Diffusion coefficient of a generalized exclusion process with up to 3 particles a site

Each site of an infinite chain holds 0 to 3 particles. Strings of adjacent sites change at these rates:
10 ⇌ 01: 3 both ways
11 ⇌ 02: 2 both ways
12 ⇌ 03: 2 both ways
20 ⇌ 11: 2 both ways
21 ⇌ 12: 2 both ways
22 ⇌ 13: 3 both ways
30 ⇌ 21: 2 both ways
31 ⇌ 22: 3 both ways
32 ⇌ 23: 1 both ways
In equilibrium the sites are independent, and 0, 1, 2, 3 have probabilities 1/4, 1/4, 1/4, 1/4. Particles are conserved, so there is no gap: if nothing else is conserved, hydrodynamics predicts that a wave of small wave number k relaxes at the rate Dk². Bound the Green–Kubo coefficient D.

Bounds are rounded outwards (lower ones down, upper ones up). Percentages come from the printed bounds, and the one after “at least” is rounded down.

The density is 3/2, and the particle number's variance per site is χ = 5/4. By the Varadhan–Spohn formula, Dχ is the infimum of ΣPc(d + δG)². The sum is over the forward moves, of probability P, rate c and particle displacement d, and δG is the change in any weighted count G of local patterns. G = 0 gives Dχ ≤ (1/16)(3) + (1/16)(2) + (1/16)(2) + (1/16)(2) + (1/16)(2) + (1/16)(3) + (1/16)(2) + (1/16)(3) + (1/16) = 5/4, so D ≤ 1.

Upper bounds. Let N count a pattern, with * for any site. Scaling one count optimally removes b²/A, where b = ΣPc·d·δG and A = ΣPc·δG². For G = N(13) − N(31), the flux Pc splits by (d, δG) as (1, −2): 3/256, (1, −1): 3/16, (1, 0): 85/128, (1, 1): 3/8, (1, 2): 3/256. The distinct gains from a pattern of up to 2 sites that contains no 0, alone or less its mirror image:
G | b | A | D ≤
N(12) | −1/64 | 69/128 | 0.9997
N(13) | 3/32 | 65/128 | 0.9862
N(23) | −1/64 | 9/32 | 0.9994
N(12) − N(21) | −1/32 | 13/16 | 0.9991
N(13) − N(31) | 3/16 | 21/32 | 0.9572
N(23) − N(32) | −1/32 | 35/64 | 0.9986
Together, N(13) − N(31), N(23) − N(32) and N(12) − N(21) have A = [[84,−47,−49], [−47,70,47], [−49,47,104]]/128 and b = (3/16, −1/32, −1/32). The weights −A⁻¹b = (−121/278, −0.177, −0.0867) remove b·A⁻¹b, and give D ≤ 0.9414.

Lower bounds. Take other reversible rates a, of either sign, on the same moves, such that forward minus backward rates in a window equal h(window less its last site) − h(window less its first). Then ΣPa·δG = 0 for every G, and Cauchy–Schwarz gives Dχ ≥ (ΣPad)²/Σ(Pa²/c).
With each rule padded to 2 sites, take a = 3 for 10→01, 4 for 11→02, 7 for 12→03, 4 for 20→11, 8 for 21→12, 4 for 22→13, 7 for 30→21, 4 for 31→22, 3 for 32→23. Then h = 3[1] + 4[2] + 7[3], where brackets test a pattern. So Dχ ≥ (11/4)²/(359/48), and D ≥ 0.8089.

Optimizing over all patterns, or all such rates, within a window:
sites | independent choices of a | D ≥ | D ≤ | seconds
2 | 3 | 0.8099 | 0.9414 | <0.01
3 | 3 | 0.8099 | 0.9381 | 0.05
4 | 24 | 0.9270 | 0.9377 | 1
5 | 78 | 0.9298 | – | 1

So 0.9298 ≤ D ≤ 0.9377, a width of 0.84% of the upper bound. The uncorrelated estimate G = 0 is too high by at least 6.6%. With the same rates at other densities (a on 4 sites, G on 3):
density | bound from G = 0 | D ≥ | D ≤
51/410 | 2.242 | 2.235 | 2.237
9/20 | 1.453 | 1.412 | 1.419
51/20 | 1.069 | 1.039 | 1.042
1179/410 | 1.111 | 1.103 | 1.104